Two unequal rooms joined by two doors

The hard box 0 < x < 7, 0 < y < 8 has a thin hard wall at x = 5, open for 0 < y < 2 and 3 < y < 7. Bound the lowest levels of the continuum −∇².

Bounds, including those on the lowest level's shift, are rounded outwards (lower ones down, upper ones up). Gaps, percentages and the shift come from the printed numbers.

Without the wall, the first levels are 113π²/3136 = 0.3556 and 65π²/784 = 0.8183. With the doors shut, the first is 89π²/1600 = 0.5490. At energy E, the mode sin qy with q = mπ/8 has κ = √(q² − E), and with unit value at the wall and zero at both ends, its slope drops there by D = κ(coth 5κ + coth 2κ).

Weinstein's method lowers the levels by relaxing ψ = 0 on the wall to the single condition ∫gψ dy = 0. Take g = 6 on (2, 2.25), 4 on (2.25, 2.75), 12 on (2.75, 3), 8 on (7, 7.25) and 1 on (7.25, 8), so that G = ∫g sin qy dy = [6 cos(2q) − 2 cos(9q/4) + 8 cos(11q/4) − 12 cos(3q) + 8 cos(7q) − 7 cos(29q/4) − cos(8q)]/q. At E = 0.438:

m | κ | D | G | G²/D ≤
1 | 0.532717i | −0.7335 | 6.265 | −53.51
2 | 0.4229 | 1.049 | 4.160 | 16.50
3 | 0.9746 | 1.990 | 2.568 | 3.32
4 | 1.42457 | 2.8587 | −6.9344 | 16.83
5 | 1.8486 | 3.699 | −2.509 | 1.71
6 | 2.261 | 4.523 | −2.988 | 1.98
7 | 2.668 | 5.336 | 5.187 | 5.05
8 | 3.071 | 6.142 | 2.190 | 0.79
9 | 3.472 | 6.944 | 1.017 | 0.15
10 | 3.871 | 7.742 | −2.082 | 0.56

The later terms add at most 5.95, for a total of at most −0.67. A negative total means that the constraint removes the one level below E, so λ₁ ≥ 0.438. From above, let ψ solve −∇²ψ = Eψ in each room. Across the doors it is piecewise linear, with 0 at the ends and 1 at 1, 1 at 1.5, 4 at 3.5, 6 at 5 and 3 at 6.5. Its transform is F = [sin(q) + 2 sin(3q/2) − 2 sin(2q) − 8 sin(3q) + 20/3 sin(7q/2) + 10/3 sin(5q) + 4 sin(13q/2) − 6 sin(7q)]/q². At E = 0.448:

m | κ | D | F | F²D ≤
1 | 0.54202i | −0.8904 | 14.480 | −186.6
2 | 0.4109 | 1.032 | −7.069 | 51.6
3 | 0.9695 | 1.980 | −2.814 | 15.7
4 | 1.421 | 2.852 | 4.947 | 69.8
5 | 1.846 | 3.694 | 0.896 | 3.0
6 | 2.259 | 4.519 | 1.056 | 5.1
7 | 2.666 | 5.332 | −1.469 | 11.6
8 | 3.0695 | 6.139 | −0.473 | 1.4
9 | 3.4703 | 6.941 | −0.118 | 0.1
10 | 3.8695 | 7.739 | 0.518 | 2.1

The later terms add at most 23.2, for a total of at most −3. This has the sign of ∫|∇ψ|² − Eψ², so λ₁ ≤ 0.448. With several functions of each kind the sums become matrices, whose negative eigenvalues count the levels. The first row below starts afresh, with a constant g on each piece of wall and a single hat function in each door, and later rows subdivide these, most finely near the wall's tips.

functions g, ψ | λ₁ | λ₂ | λ₃ | λ₄ | λ₁'s gap/shift | time
2, 2 | 0.432 to 0.465 | 0.893 to 0.938 | 1.135 to 1.212 | 1.641 to 1.740 | 31% | 0.1 s
7, 8 | 0.4388 to 0.4449 | 0.9049 to 0.9131 | 1.146 to 1.163 | 1.677 to 1.698 | 5.7% | 0.2 s
14, 17 | 0.4405 to 0.4421 | 0.9069 to 0.9089 | 1.151 to 1.155 | 1.681 to 1.686 | 1.5% | 0.3 s
31, 34 | 0.44116 to 0.44131 | 0.9075 to 0.9078 | 1.152 to 1.153 | 1.682 to 1.683 | 0.14% | 0.4 s

The shift of λ₁ from the shut room is 0.1076 to 0.1079, and the table divides by the first. That is 56% of what removing the wall would give, with 75% of it open.